First hole band in a continuum model of alternately twisted trilayer WSe₂ at 3.7°, with a 2 meV bias

Take a moiré period of 5.1 nm and a mass of 0.43 mₑ, rounded so that a wave p = (h, j), in reciprocal vectors 60° apart, costs 179|p|² = 179(h² + hj + j²) meV. Summing over g = (1, 0), (−1, 1), (0, −1), and with illustrative couplings, one valley's holes see −30 Σ cos(g·r + 108°) + 1 in layer 1, −60 Σ cos(g·r − 108°) in layer 2 and −30 Σ cos(g·r + 108°) − 1 in layer 3. Tunnelling out of layer 2 multiplies by −13 Σ exp(iq·r), over q = (−1/3, −1/3), (2/3, −1/3), (−1/3, 2/3). Bloch vector k has p = k + G + K in layers 1 and 3 and k + G − K in layer 2, with K = (1/3, 1/3). G is any reciprocal vector. With bands E₁(k) ≤ E₂(k) ≤ …, bound the first one's width W and the gap Δ = min E₂ − max E₁, and test whether the band is topological.

Bounds not marked as approximate are rounded outwards (lower ones down, upper ones up), scaled squared distances up and margins down. Percentages and bounds on W and Δ come from the printed numbers.

The potential is at least −176.1 and the tunnelling at most 55.2 in norm, so H ≥ 179|p|² − 231.3. Using that on the waves beyond a cutoff, in the Schur complement, gives a lower matrix to set against Ritz's. At Γ and ±K, combine each wave with its turns by 120°, which takes (1, 0) to (−1, 1), and by 240°, weighted by 1, ωᵐ and ω²ᵐ, with ω = exp(2πi/3). H conserves this rotation index m, and the waves with |p|² ≤ 1/3 give these small matrices:

k | m | layer: diagonal entry | size of coupling | lowest level ≤ | with more waves
Γ | 0 | 1: 179/3 + 1 − 30 cos 108° ≈ 69.94; 2: 179/3 − 60 cos 108° ≈ 78.21; 3: 179/3 − 1 − 30 cos 108° ≈ 67.94 | 26, 26 | 36.5 | [33.5, 33.6]
Γ | 1 | 1: 179/3 + 1 − 30 cos 228° ≈ 80.74; 2: 179/3 − 60 cos 228° ≈ 99.81; 3: 179/3 − 1 − 30 cos 228° ≈ 78.74 | 13, 13 | 68.8 | [54.1, 54.2]
Γ | 2 | 1: 179/3 + 1 − 30 cos 348° ≈ 31.32; 2: 179/3 − 60 cos 348° ≈ 0.98; 3: 179/3 − 1 − 30 cos 348° ≈ 29.32 | 13, 13 | −7.8 | [−23.1, −23.0]
K | 0 | 1: 179/3 + 1 − 30 cos 108° ≈ 69.94; 2: 0; 3: 179/3 − 1 − 30 cos 108° ≈ 67.94 | 13√3, 13√3 | −12.4 | [−40.9, −40.8]
K | 1 | 1: 179/3 + 1 − 30 cos 348° ≈ 31.32; 3: 179/3 − 1 − 30 cos 348° ≈ 29.32 | 0 | 29.4 | [21.4, 21.5]
K | 2 | 1: 179/3 + 1 − 30 cos 228° ≈ 80.74; 3: 179/3 − 1 − 30 cos 228° ≈ 78.74 | 0 | 78.8 | [67.0, 67.1]
−K | 0 | 1: 1; 2: 179/3 − 60 cos 108° ≈ 78.21; 3: −1 | 13√3, 13√3 | −11.4 | [−18.1, −18.0]
−K | 1 | 2: 179/3 − 60 cos 348° ≈ 0.98 | – | 1.0 | [−21.4, −21.3]
−K | 2 | 2: 179/3 − 60 cos 228° ≈ 99.81 | – | 99.9 | [74.6, 74.7]

In the whole zone |k| ≤ 1/√3, and one lower matrix serves for all levels below 26 if the omitted waves lie higher:

waves | omitted waves at least | upper − lower for E₁ and E₂ at the corners
36 | 179(√(13/3) − 1/√3)² − 231.3 ≈ 174 | up to about 6.1
63 | 179(√(19/3) − 1/√3)² − 231.3 ≈ 442 | up to about 0.19
108 | 179(√(31/3) − 1/√3)² − 231.3 ≈ 1014 | up to about 0.0012

The rotations and a mirror with complex conjugation leave 1/6 of the zone, a triangle with corners Γ = (0, 0), K′ = (2/3, −1/3) and K = (1/3, 1/3) (K′ is equivalent to −K). Cut it into cells, and let μ ≤ E₁ be the lower matrix's least eigenvalue. For any point c, μ − 179|k − c|² is concave in k, so its least value at the corners bounds the whole cell. With rounded entries, four triangles give E₁ ≥ −45.8:

corners | μ there | c | 179 × squared distance to c | least difference
Γ, (1/3, −1/6), (1/6, 1/6) | −23.1, −25.7, −32.7 | (0.2, 0.08) | 11.2, 8.2, 1.1 | −34.3
(1/6, 1/6), (1/3, −1/6), K | −32.7, −25.7, −40.9 | (0.33, 0.17) | 4.9, 20.1, 4.9 | −45.8
(1/3, −1/6), (1/2, 0), K | −25.7, −32.9, −40.9 | (0.33, 0.17) | 20.1, 5.2, 4.9 | −45.8
(1/3, −1/6), K′, (1/2, 0) | −25.7, −21.4, −32.9 | (0.46, −0.04) | 8.7, 12.2, 0.9 | −34.4

From above, freeze each cell's lowest state at its centre. Its energy is convex in k, so the corners prove E₁ ≤ −11.9:

corners | frozen state's energy there
Γ, (1/3, −1/6), (1/6, 1/6) | −16.0, −20.6, −25.7
(1/6, 1/6), (1/3, −1/6), K | −31.7, −11.9, −34.4
(1/3, −1/6), (1/2, 0), K | −12.1, −32.0, −34.2
(1/3, −1/6), K′, (1/2, 0) | −20.6, −15.5, −26.5

E₂ is bounded from below like E₁, after adding to the lower matrix a large multiple of the projector on the centre's lowest state, which has rank one. Conversely, E₁ ≤ −40.844 at K, E₁ ≥ −21.363 at −K and E₂ ≤ −18.096 at K′, so Δ ≤ 3.267 and W ≥ 19.481. The slack is the distance to that, as a share of it. Now bisect the worst cell repeatedly, each half keeping its parent's bound if that is better. Here the corner values and distances aren't rounded.

triangles, at most | min E₁ ≥ | max E₁ ≤ | min E₂ ≥ | W ≤ | slack | time
4 | −45.8 | −11.9 | −18.8 | 33.9 | 74% | 0.3 s
16 | −40.88 | −20.58 | −18.10 | 20.30 | 4.2% | 1.3 s
64 | −40.872 | −21.362 | −18.098 | 19.510 | 0.15% | 2.0 s

So 19.481 ≤ W ≤ 19.510 and 3.264 ≤ Δ ≤ 3.267 meV. The band is isolated, with Δ/W ≥ 0.16, and has m = 2, 0 and 1 at Γ, K and −K. Up to sign, their sum is the Chern number modulo 3, so that is a multiple of 3, perhaps zero.

As the bias (half of which is added to layer 1, and half taken from the last layer) varies from its 2 meV, these are the lowest state's m and the least margin by which it lies below the next:

bias | Γ | K | −K
0 | 2, by 47 | 0, by 62 | 1, by 3.3
5 | 2, by 45 | 0, by 61 | 1, by 2.8
15 | 2, by 40 | 0, by 56 | 0, by 0.43
40 | 2, by 29 | 0, by 44 | 0, by 11
80 | 2, by 16 | 0, by 25 | 0, by 30

So bands 1 and 2 touch at −K between 5 and 15.